An off-centre donor in a parabolic dot

The confinement has ω_x = 4, ω_y = 4 and ω_z = 0.5. In effective atomic units and without spin, H = ½p² + 8(x − 1)² + 8y² + 0.125z² − 1/r. Enclose E, the lowest level with odd parity under y → −y and even parity under z → −z, in the 3D continuum.

Bounds, including intermediate ones, are rounded outwards (lower ones down, upper ones up). Gaps and percentages come from the printed numbers.

Expanded, H = H₀ − 1/r with H₀ = ½p² + 8ρ² + 0.125z² − 16x + 8, where ρ² = x² + y². Its normal modes have Ω = 4 along x; Ω = 4 along y, with one quantum of 4 for the odd parity; Ω = 0.5 along z. So its spectrum in the sector starts at E₀ = 8.25.

Dropping the harmonic terms leaves the Coulomb level n = 2, so E ≥ −1/8. Giving 0.08p² to the attraction puts its level n = 2 at −0.125/0.16. Then H₀ − 0.08p² starts at 8.25·√0.84 ≥ 7.5612. Together, E ≥ 6.7799. From above, the trial function r e^(−λr) with nℓ, abs(m) = 2p, 1 has ⟨H⟩ = 0.5λ² − 0.5λ + 8 + 48.1875/λ², and λ = 3.3 gives E ≤ 16.2200.

To prove E ≥ ε, show that H − ε has no negative eigenvalue. For a share t of the kinetic energy, write H − ε = [t(p² + λ²)/2 − 1/r] + W. The bracket is diagonal in the Sturmians, which are Coulomb functions with the common exponent λ and ⟨1/r⟩ = 1. Its entries are tλn − 1, with n = radial nodes + ℓ + 1, so only the first few are negative. If W ≥ 0, then W ≥ WP(PWP)⁻¹PW for any projector P (Aronszajn), and with P on a few Sturmians that leaves a finite matrix. For one function φ, with w = ⟨s, Wφ⟩ on each Sturmian s, the determinant changes sign, so that one negative eigenvalue is lifted, if ⟨φ, Wφ⟩ + Σw²/(tλn − 1) < 0. Sturmians left out of a table have w = 0.

Take t = 0.092, λ = 4 and ε = 7.1. Then H₀ − 0.046p² starts at 8.25·√0.908 ≥ 7.8613. That is at least ε + tλ²/2 = 7.836, so W ≥ 0. For the single Sturmian φ with nℓ, abs(m) = 2p, 1,
  Wφ = [7.264/r − 7.1 + 8ρ² + 0.125z² − 16x]φ.
The table has each operator's element between s and φ at λ = 1. By scaling, w is their sum with the weights −7.1/4 = −1.775, 8/4³ = 0.125, 0.125/4³ ≈ 0.0019531 and −16/4² = −1, plus 7.264 for s = φ.
s (nℓ, abs(m)) | overlap | ρ² | z² | x | w | tλn − 1 | w²/(tλn − 1)
2p, 1 | 2 | 12 | 3 | 0 | 5.2199 | −0.264 | −103.21
3p, 1 | −1 | −18 | −9/2 | 0 | −0.48379 | 0.104 | 2.2505
3d, 2 | 0 | 0 | 0 | −3 | 3.0000 | 0.104 | 86.538
4p, 1 | 0 | 18√10/5 | 9√10/10 | 0 | 1.4286 | 0.472 | 4.3239
4d, 2 | 0 | 0 | 0 | √6/2 | −1.2247 | 0.472 | 3.1777
4f, 1 | 0 | −8√15/5 | 8√15/5 | 0 | −0.76249 | 0.472 | 1.2318
5p, 1 | 0 | −6√5/5 | −3√5/10 | 0 | −0.33672 | 0.84 | 0.13498
5f, 1 | 0 | 2√30/5 | −2√30/5 | 0 | 0.26958 | 0.84 | 0.086516
The last column and ⟨φ, Wφ⟩ = 5.2199 add up to −0.25 < 0. That lifts the bracket's only negative entry, so E ≥ 7.1.

Now P takes all Sturmians with n ≤ N. The upper bound is Rayleigh–Ritz's in the same shells, with its own λ, and both are checked in interval arithmetic.
N | functions | λ | t | lower | upper | gap/binding | seconds, given λ
2 | 1 | 4 | 0.092 | 7.11 | 16.4 | 12 | 0.01
3 | 3 | 4 | 0.077 | 7.30 | 11.5 | 5.5 | 0.02
4 | 7 | 4 | 0.071 | 7.38 | 9.4 | 2.7 | 0.02
6 | 22 | 4 | 0.0654 | 7.452 | 7.98 | 0.70 | 0.03
8 | 50 | 5 | 0.0466 | 7.472 | 7.61 | 0.18 | 0.05
11 | 125 | 6 | 0.0344 | 7.4837 | 7.507 | 0.031 | 0.1
15 | 308 | 6 | 0.0343 | 7.48987 | 7.4916 | 0.0023 | 0.9
18 | 525 | 6 | 0.03428 | 7.49028 | 7.49051 | 3.0e-4 | 4
The binding energy obeys 0.75949 ≤ E₀ − E ≤ 0.75972, and relative gaps use its lower end. The earlier lower bounds fall short of the best upper one by 1000% (free atom), 94% (shared kinetic energy) and 51% (one-function projection). For a host like InAs (mass 0.023, permittivity 15) the energy unit is 2.78 meV, so this level lies about 2.11 meV below E₀.

Keeping only the lowest angular momenta, at N = 15 and the same λ, with t searched afresh:
max ℓ | its weight in ψ at N = 18 (uncertified) | lower | upper
1 | 0.2110 | 6.98 | 15.6
2 | 0.3321 | 7.25 | 11.0
3 | 0.2288 | 7.38 | 9.0
4 | 0.1244 | 7.441 | 8.15
5 | 0.0575 | 7.461 | 7.79

The best Ritz function's moments (uncertified), with the first trial's in brackets, are ⟨1/r⟩ ≈ 0.787 (1.65), ⟨x²⟩ ≈ 1.07 (0.138), ⟨y²⟩ ≈ 0.369 (0.413), ⟨z²⟩ ≈ 0.699 (0.138) and ⟨x⟩ ≈ 0.970 (0).

Other levels, bounded the same way:
sector | level | lower | upper | level − E ≥ | ≤
even in y, even in z | 1 | 3.39578 | 3.39631 | −4.09473 | −4.09397
even in y, odd in z | 1 | 4.1683 | 4.1725 | −3.3223 | −3.3177
odd in y, odd in z | 1 | 8.197 | 8.211 | 0.706 | 0.721

Varying a factor on the confining frequencies:
factor | E₀ | binding at least | at most
0.3 | 2.475 | 0.58461 | 0.58466
0.7 | 5.775 | 0.71214 | 0.71275
1 | 8.25 | 0.75949 | 0.75972
1.4 | 11.55 | 0.7964 | 0.8011